62 particles with the image-screened repulsion 1/r − 1/√(r² + 1) in a periodic 2D cell

62 identical classical particles lie in a periodic cell of area 62, which is a 60° rhombus. They and their images interact by v(r) = 1/r − 1/√(r² + 1). Enclose e₀, the least value of the energy per particle e.

Bounds, including those on the frustration, are rounded outwards (lower ones down, upper ones up). Gaps come from the printed bounds.

The edges are 8.461, 8.461, and the wave exp(2πik·x) with indices (n₁ n₂) has k² = q/53.694, where q = n₁² + n₂² − n₁n₂. Take Ewald's split v = s + w with s = ∫ exp(−τr²) (1 − exp(−τ)) dτ/√(πτ) over τ > π, and let a hat denote the Fourier transform. Then e = b + ½ Σ s(r) + ½ Σ m ŵ(k). The first sum is over a particle's partners and images, averaged over particles, and the second over k ≠ 0, with m = |Σ exp(2πik·x)|²/3844. The constant is b = [ŵ(0) − w(0)]/2 = 1.6404196. Both sums are nonnegative, so e₀ ≥ 1.6404.

A Bravais lattice fits if its reciprocal basis has integer indices with determinant ±62. The best found are:
basis | q | first three r (partners) | ½ Σ s | ½ Σ m ŵ | e, at most
(8 6) (5 −4) | 52, 61 | 0.984 (2), 1.066 (2), 1.213 (2) | 0.022368 | 0.020925 | 1.683713
(8 2) (1 8) | 52, 57 | 0.984 (2), 1.03 (2), 1.302 (2) | 0.02373 | 0.02217 | 1.68632
(5 8) (9 2) | 49, 67 | 0.955 (2), 1.117 (2), 1.19 (2) | 0.02385 | 0.02226 | 1.68653
(1 7) (9 1) | 43, 73 | 0.895 (2), 1.166 (2), 1.251 (2) | 0.0315 | 0.0291 | 1.7011
The best of 304 numerical descents is lower by 0.003940. A particle's nearest partners average 0.1 at 0.93, 0.19 at 0.97, 5.13 at 1.02–1.12, 0.19 at 1.14, 0.19 at 1.16 and 0.19 at 1.23, and its verified energy gives e₀ ≤ 1.679773.

Following Delsarte and Yudin, move a function g(x) = Σ g_k cos(2πk·x)/62 from the first sum to the second. Both stay nonnegative if g lies below s summed over images and g_k ≥ −ŵ(k), and the bound rises by [g₀ − g(0)]/2. Linear programs find g, and Taylor bounds on boxes prove the inequality. Gaps are relative to the 0.0394 between b and the upper bound. Unused waves have g_k = 0, so their ½ Σ m ŵ is dropped, which is listed for the best trial on the same scale. The relaxed (dual) optimum can give an unused wave an impossible m ≤ −0.002, and the first with k² < 5.5 is named.
q up to | waves | lower bound | gap | dropped | violated | seconds
16 | 60 | 1.6429 | 94% | 48% | m(5 3) = −0.22 | 0.2
36 | 126 | 1.6549 | 63% | 47% | m(7 4) = −0.19 | 0.4
57 | 210 | 1.6592 | 52% | 44% | m(10 6) = −0.062 | 0.4
117 | 432 | 1.67739 | 6.0% | under 0.1% | m(11 11) = −0.15 | 0.5
175 | 648 | 1.67783 | 4.9% | under 0.1% | m(15 11) = −0.021 | 2.0
268 | 966 | 1.677845 | 4.9% | under 0.1% | m(19 11) = −0.0023 | 1.3
So 1.677845 ≤ e₀ ≤ 1.679773.

Some waves of the best certificate, with m averaged over those related by symmetry (uncertified; 0 means zero within the solvers' tolerance):
indices | number | q | k | ŵ | ŵ + g_k | m, relaxed | m, trial
(1 1) | 6 | 1 | 0.136 | 2.27 | 2.31 | 0 | 4×10⁻⁷
(2 1) | 6 | 3 | 0.236 | 1.39 | 1.43 | 0 | 3×10⁻⁶
(2 2) | 6 | 4 | 0.273 | 1.16 | 1.19 | 0 | 5×10⁻⁷
(5 3) | 12 | 19 | 0.595 | 0.192 | 0.179 | 0 | 0.00012
(7 4) | 12 | 37 | 0.830 | 0.0403 | 0.0216 | 0 | 0.00034
(7 5) | 12 | 39 | 0.852 | 0.0343 | 0.0160 | 0 | 1×10⁻⁵
(7 6) | 12 | 43 | 0.895 | 0.0251 | 0.00827 | 0 | 0.00083
(8 4) | 6 | 48 | 0.945 | 0.0171 | 0.0039 | 0 | 0.0012
(7 7) | 6 | 49 | 0.955 | 0.0158 | 0.0024 | 0 | 0.0068
(8 5) | 12 | 49 | 0.955 | 0.0158 | 0.0030 | 0 | 0.00079
(8 6) | 12 | 52 | 0.984 | 0.0126 | 0.0012 | 0 | 0.0047
(8 7) | 12 | 57 | 1.030 | 0.00870 | 0 | 0.0063 | 0.0092
(9 5) | 12 | 61 | 1.066 | 0.00649 | 0 | 0.22 | 0.42
(9 6) | 12 | 63 | 1.083 | 0.00561 | 0 | 0.27 | 0.0070
(8 8) | 6 | 64 | 1.092 | 0.00522 | 2.9×10⁻⁵ | 0 | 0.0071
(9 7) | 12 | 67 | 1.117 | 0.00421 | 0.00028 | 0 | 0.0047
(9 8) | 12 | 73 | 1.166 | 0.00275 | 0.0010 | 0 | 0.0036
(10 5) | 6 | 75 | 1.182 | 0.00239 | 0.00064 | 0 | 0.024
(10 6) | 12 | 76 | 1.190 | 0.00222 | 0.00081 | 0 | 0.014
(10 7) | 12 | 79 | 1.213 | 0.00180 | 0.0013 | 0 | 0.0039
(9 9) | 6 | 81 | 1.228 | 0.00157 | 0.0019 | 0 | 0.0025
Over all waves, and from unrounded values, the trial's ½ Σ (ŵ + g_k) m is 53% of the gap, with 7% from (5 3), and its pairs' s − g is the rest.

The infinite triangular crystal has e = 1.6777982. This cell provably frustrates it, by between 4.6×10⁻⁵ and 0.0020 per particle.